Contact wells on a line

(a) A particle on the line has H = −d²/dx² − Σgᵢδ(x − xᵢ) (ħ²/2m = 1), with g = (3/2, −3, 1/2) at the points 0, 1, 3. Enclose the lowest energy E₀.
(b) As in (a), with g = (2, −3, 1/2).
(c) As in (a), with g = (3, −3, 1/2).

Bounds are rounded outwards (lower ones down, upper ones up). Gaps and percentages come from the rounded numbers as printed.

(a) At fixed values v on the wells, the least ∫(ψ′² + κ²ψ²) is κv·Mv. A stretch of length L adds coth κL to M's diagonal at both ends and −1/sinh κL between them, and a half-line adds 1. So E₀ ≥ −κ² exactly when κM − diag g ≥ 0, and as no off-diagonal entry is positive it is enough that κ(Mv)ᵢ ≥ gᵢvᵢ for one positive v. Rational e^κ makes M rational.

κ = ln 3 gives (coth, 1/sinh) = (5/4, 3/4) for L = 1 and (41/40, 9/40) for L = 2. With v = (1, 1, 1),
  (3/2) ln 3 ≥ 3/2, as (Mv)₁ = 9/4 − 3/4 = 3/2
  (13/10) ln 3 ≥ −3, as (Mv)₂ = −3/4 + 91/40 − 9/40 = 13/10
  (9/5) ln 3 ≥ 1/2, as (Mv)₃ = −9/40 + 81/40 = 9/5
so E₀ ≥ −ln²3 > −1.207.

κ = ln(9/5) gives (coth, 1/sinh) = (53/28, 45/28) for L = 1 and (3593/2968, 2025/2968) for L = 2. With v = (24, 5, 3),
  (1719/28) ln(9/5) ≥ 36, as (Mv)₁ = 486/7 − 225/28 = 1719/28
  −(18625/742) ln(9/5) ≥ −15, as (Mv)₂ = −270/7 + 46055/2968 − 6075/2968 = −18625/742
  (4779/1484) ln(9/5) ≥ 3/2, as (Mv)₃ = −10125/2968 + 19683/2968 = 4779/1484
so E₀ ≥ −ln²(9/5) > −0.346.

κ = ln(7/4) gives (coth, 1/sinh) = (65/33, 56/33) for L = 1 and (2657/2145, 1568/2145) for L = 2. Then v = (4, 1, 0) has Mv = (112/11, −698/195, −1568/2145), and κv·Mv = (448/11 − 698/195) ln(7/4) < 24 − 3 = Σgv². So E₀ ≤ −ln²(7/4) < −0.313.

So −0.346 ≤ E₀ ≤ −0.313, a gap of 9.7% of |E₀|. Numerically (uncertified) E₀ ≈ −0.3398. On the same scale the lower bounds −1.207 and −0.346 miss it by 255% and 1.8%, and the upper by 7.9%.

(b) κ = ln 4 gives (coth, 1/sinh) = (17/15, 8/15) for L = 1 and (257/255, 32/255) for L = 2. With v = (1, 1, 1),
  (8/5) ln 4 ≥ 2, as (Mv)₁ = 32/15 − 8/15 = 8/5
  (126/85) ln 4 ≥ −3, as (Mv)₂ = −8/15 + 182/85 − 32/255 = 126/85
  (32/17) ln 4 ≥ 1/2, as (Mv)₃ = −32/255 + 512/255 = 32/17
so E₀ ≥ −ln²4 > −1.922.

κ = ln(5/2) gives (coth, 1/sinh) = (29/21, 20/21) for L = 1 and (641/609, 200/609) for L = 2. With v = (5, 1, 1),
  (230/21) ln(5/2) ≥ 10, as (Mv)₁ = 250/21 − 20/21 = 230/21
  −(1618/609) ln(5/2) ≥ −3, as (Mv)₂ = −100/21 + 494/203 − 200/609 = −1618/609
  (50/29) ln(5/2) ≥ 1/2, as (Mv)₃ = −200/609 + 1250/609 = 50/29
so E₀ ≥ −ln²(5/2) > −0.840.

κ = ln(7/3) gives (coth, 1/sinh) = (29/20, 21/20) for L = 1 and (1241/1160, 441/1160) for L = 2. Then v = (4, 1, 0) has Mv = (35/4, −1949/1160, −441/1160), and κv·Mv = (35 − 1949/1160) ln(7/3) < 32 − 3 = Σgv². So E₀ ≤ −ln²(7/3) < −0.717.

So −0.840 ≤ E₀ ≤ −0.717, a gap of 15% of |E₀|. Numerically (uncertified) E₀ ≈ −0.8027. On the same scale the lower bounds −1.922 and −0.840 miss it by 139% and 4.6%, and the upper by 11%.

(c) κ = ln 6 gives (coth, 1/sinh) = (37/35, 12/35) for L = 1 and (1297/1295, 72/1295) for L = 2. With v = (1, 1, 1),
  (12/7) ln 6 ≥ 3, as (Mv)₁ = 72/35 − 12/35 = 12/7
  (430/259) ln 6 ≥ −3, as (Mv)₂ = −12/35 + 2666/1295 − 72/1295 = 430/259
  (72/37) ln 6 ≥ 1/2, as (Mv)₃ = −72/1295 + 2592/1295 = 72/37
so E₀ ≥ −ln²6 > −3.22.

κ = ln(9/2) gives (coth, 1/sinh) = (85/77, 36/77) for L = 1 and (6577/6545, 648/6545) for L = 2. With v = (5, 1, 1),
  (774/77) ln(9/2) ≥ 15, as (Mv)₁ = 810/77 − 36/77 = 774/77
  −(2146/6545) ln(9/2) ≥ −3, as (Mv)₂ = −180/77 + 13802/6545 − 648/6545 = −2146/6545
  (162/85) ln(9/2) ≥ 1/2, as (Mv)₃ = −648/6545 + 13122/6545 = 162/85
so E₀ ≥ −ln²(9/2) > −2.27.

κ = ln 4 gives (coth, 1/sinh) = (17/15, 8/15) for L = 1 and (257/255, 32/255) for L = 2. Then v = (1, 0, 0) has Mv = (32/15, −8/15, 0), and κv·Mv = (32/15) ln 4 < 3 = Σgv². So E₀ ≤ −ln²4 < −1.92.

So −2.27 ≤ E₀ ≤ −1.92, a gap of 16% of |E₀|. Numerically (uncertified) E₀ ≈ −2.128. On the same scale the lower bounds −3.22 and −2.27 miss it by 51% and 6.7%, and the upper by 9.8%.